Gap of a frustration-free condensate with 3 modes

N bosons with annihilators a, b, c have the Hamiltonian H/N, where H = 2B₁†B₁ + B₂†B₂ + 3B₃†B₃ + 2B₄†B₄ + B₅†B₅ + B₆†B₆ and
B₁ = a² − 2ac
B₂ = a² − 4c²
B₃ = ab − 2c²
B₄ = ac − 2c²
B₅ = b² − bc
B₆ = bc − c²
Bound the least nonzero level Δ as N → ∞.

All bounds are rounded outwards (lower ones down, upper ones up). The percentage width comes from the printed bounds.

H is a sum of positive terms hᵢⱼ, one for each pair of particles. On monomials in the creation operators it acts by differentiation, and is an integer matrix. Two particles: H = [[6,0,−4,0,0,−8], [0,3,0,0,0,−12], [−8,0,10,0,0,−8], [0,0,0,2,−1,0], [0,0,0,−2,2,−2], [−8,−6,−4,0,−1,74]] on a²,ab,ac,b²,bc,c². So a pair term has norm at most 76.302.

Upper bounds. A condensate φ on which every B vanishes has zero energy. Move one boson to an eigenvector of the weighted sum of ∇B∇Bᵀ/|φ|². That state is an eigenstate of H/N up to an error of order 1/√N, so each nonzero eigenvalue x is at least Δ. For example, by amplitudes a:b:c,
2:1:1 has [[29,6,−64], [6,14,−26], [−64,−26,154]]/6, x(x − 2)(6x − 185) = 0, so Δ ≤ 2.

Lower bounds. H² sums products of pair terms that coincide (≥ 0), share one particle (T) or are disjoint (R ≥ 0). If T + tR ≥ κH for n particles and some fixed t, averaging over the n-subsets of N particles gives T + tR(n − 3)/(N − 3) ≥ κH(N − 2)/(n − 2). For large N the left side is at most H², so Δ ≥ κ/(n − 2). For n = 3, κ is the least generalized eigenvalue away from the zero mode. On the class of connected states on which H acts:
a³,a²b,a²c,ab²,abc,ac²,b³,b²c,bc²,c³: H = [[18,0,−8,0,0,−8,0,0,0,0], [0,12,0,0,−4,−12,0,0,−8,0], [−24,0,26,0,0,−16,0,0,0,−24], [0,0,0,8,−1,0,0,0,−12,0], [0,−8,0,−2,15,−2,0,0,−8,−36], [−24,−12,−16,0,−1,94,0,0,0,−24], [0,0,0,0,0,0,6,−2,0,0], [0,0,0,0,0,0,−6,6,−4,0], [0,−8,0,−12,−4,0,0,−4,78,−6], [0,0,−8,0,−6,−8,0,0,−2,222]], T = [[312,0,−160,0,0,−160,0,0,0,384], [0,90,96,8,−44,−340,0,16,−80,480], [−480,96,856,0,104,−864,0,0,32,−3744], [0,8,0,42,−19,0,0,24,−100,108], [0,−88,208,−38,256,222,0,16,0,−5664], [−480,−340,−864,0,111,3648,0,0,136,−5340], [0,0,0,0,0,0,30,−16,6,0], [0,16,0,24,8,0,−48,42,−176,18], [0,−80,32,−100,0,136,18,−176,690,−1200], [384,160,−1248,36,−944,−1780,0,6,−400,32958]], κ = −4.369
That proves nothing.

Lower bounds on Δ as n grows. Knabe's version uses only the n-particle gap ε and the pair term's norm, and the other columns are κ/(n − 2):
n | largest matrix | gap ε of H ≥ | Knabe (ε − 76.302)/(n − 2) | t = 0 | t = 1 | t = 100 | seconds
3 | 10 | 2.363 | none | fails (≈ −4.4) | fails (≈ −4.4) | fails (≈ −4.4) | 0.02
4 | 15 | 4.869 | none | fails (≈ −2.7) | fails (≈ −1.7) | 1.82 | 0.02
5 | 21 | 7.242 | none | fails (≈ −1.8) | fails (≈ −0.042) | 1.939 | 0.02
7 | 36 | 11.38 | none | fails (≈ −0.61) | 1.35 | 1.972 | 0.03
10 | 66 | 17.43 | none | 0.338 | 1.60 | 1.984 | 0.05
15 | 136 | 27.46 | none | 1.12 | 1.75 | 1.9910 | 0.1
25 | 351 | 47.48 | none | 1.50 | 1.86 | 1.9951 | 0.8

So 1.9951 ≤ Δ ≤ 2, a width of 0.25% of the upper bound. A worst state (uncertified) at n = 25, t = 100 has mean composition 65:19:16%, against 67:17:17% (100% in all before rounding) for the best condensate above.